Rydberg blockade on a triangulated polyhedron with 21 vertices, at detuning Δ = 1

Among 21 atoms, the blockaded pairs are the path 1–2–…–21, 1–3, 1–4, 1–5, 1–6, 2–6, 2–7, 2–8, 3–8, 3–9, 4–9, 4–10, 5–10, 5–21, 6–16, 6–21, 7–12, 7–15, 7–16, 8–11, 8–12, 9–11, 10–19, 10–21, 11–13, 11–19, 12–14, 12–15, 13–18, 13–19, 14–17, 14–18, 15–17, 16–20, 16–21, 17–20, 18–20, 19–21. No such pair may be doubly excited. In units of half the Rabi frequency, H = −Σ σˣᵢ − Δk on the allowed configurations, where k counts excited atoms and Δ = 1. Bound the lowest energy E₀.

Bounds, including those on Hψ/ψ, ⟨k⟩ and the cliques' levels, are rounded outwards (lower ones down, upper ones up). Widths come from the printed bounds.

Keeping the blockade only inside the cliques {1,5,6}, {2,3,8}, {4,9,10}, {7,15,16}, {11,12,13}, {14,17,18}, {19,20,21} enlarges the space, which can only lower the energy. Each clique is then a superatom whose drive grows as √size, with lowest level −(1 + √(1 + 4×3))/2 > −2.303, so E₀ ≥ −7×2.303 = −16.121.

Off-diagonal elements are ≤ 0, so E₀ ≥ min Hψ/ψ for any ψ > 0 (Barta). The N(k) configurations with k excitations leave at most F(k) atoms free to be excited. Take ψ = 0.7ᵏ. Then Hψ/ψ (last column) is lowest for an excited set that leaves the most free:
k | N | such a set | its free atoms | F | −k/0.7 − k − 0.7F ≥
0 | 1 | {} | {1…21} | 21 | −14.7
1 | 21 | {1} | {7…21} | 15 | −12.93
2 | 153 | {1,9} | {7,12…21} | 11 | −12.56
3 | 464 | {2,5,9} | {12…20} | 9 | −13.59
4 | 552 | {2,5,9,12} | {16…20} | 5 | −13.22
5 | 198 | {2,5,9,12,16} | {18,19} | 2 | −13.55
6 | 12 | {1,7,9,13,17,21} | {} | 0 | −14.58
So this ψ gives E₀ ≥ −14.70. From above, ψ = 0.65ᵏ weights the rows by N×0.4225ᵏ ≈ 1, 8.87, 27.3, 35.0, 17.6, 2.67, 0.0683. The unrounded weights give ⟨k⟩ ≥ 2.730, so E₀ ≤ −(1 + 2/0.65)⟨k⟩ ≤ −11.13.

Now let ψ be any function of k. Barta gives E₀ ≥ −13.33 if every ratio r(k) = ψ(k+1)/ψ(k) has F(k)r(k) ≤ 13.33 − k − k/r(k−1). Rounding each down:
  r(0) = 13.33/21 → 0.634
  r(1) = (13.33 − 1 − 1/0.634)/15 → 0.716
  r(2) = (13.33 − 2 − 2/0.716)/11 → 0.776
  r(3) = (13.33 − 3 − 3/0.776)/9 → 0.718
  r(4) = (13.33 − 4 − 4/0.718)/5 → 0.751
  r(5) = (13.33 − 5 − 5/0.751)/2 → 0.836
and finally 13.33 − 6 − 6/0.836 ≈ 0.15 ≥ 0. This is a tridiagonal eigenproblem with squared off-diagonals (k+1)F(k) = 21, 30, 33, 36, 25, 12. Rayleigh's upper bound replaces F(k) by its mean (k+1)N(k+1)/N(k), giving 21, 2²×153/21 ≈ 29.1, 3²×464/153 ≈ 27.3, 4²×552/464 ≈ 19.0, 5²×198/552 ≈ 8.97, 6²×12/198 ≈ 2.18.

Or each excited atom brings its own factor:
atoms | neighbours | factor | true occupation ≈
1, 3, 4, 14, 17, 18 | 1: {2…6} | 0.6 | 0.11
2, 5, 9, 13, 15, 20 | 2: {1,3,6,7,8} | 0.85 | 0.22
6, 8, 10, 12, 16, 19 | 6: {1,2,5,7,16,21} | 0.6 | 0.11
7, 11, 21 | 7: {2,6,8,12,15,16} | 0.71 | 0.11
Of the 1401 configurations, none is worse than the first of these three:
  {2,5,9,12,16,19} excited, none free: −6 − 3/0.85 − 3/0.6 ≥ −14.530
  {2,5,9,12,16,18} excited, none free: −6 − 3/0.85 − 3/0.6 ≥ −14.530
  {3,5,7,11,14,20} excited, none free: −6 − 2/0.6 − 2/0.85 − 2/0.71 ≥ −14.504
So E₀ ≥ −14.530, against −14.70 with one factor.

Barta's and Rayleigh's bounds, each optimized separately, with parameters counted after symmetry and widths relative to the 5.3584 that driving provably gains below −6:
  ψ(k), from the two tridiagonal eigenvalues (6 parameters): [−13.3211, −11.1863], 40%
  a factor per excited atom (4 parameters): [−14.4853, −11.1778], 62%
  × a function of k (9 parameters): [−12.8981, −11.2265], 31%
  × a factor per free atom (13 parameters): [−11.9130, −11.3308], 11%
  × second-neighbour pair factors (22 parameters): [−11.7227, −11.3413], 7.1%
  eigenvector (all 1401 configurations): [−11.3585, −11.3584]

Eigenvectors also give E₀ ≥ −10.6476 at Δ = 0.75 and −12.1504 at 1.25. By concavity in Δ, the ground state's ⟨k⟩ lies between 4(11.3584 − 10.6476) = 2.8432 and 4(12.1504 − 11.3584) = 3.168.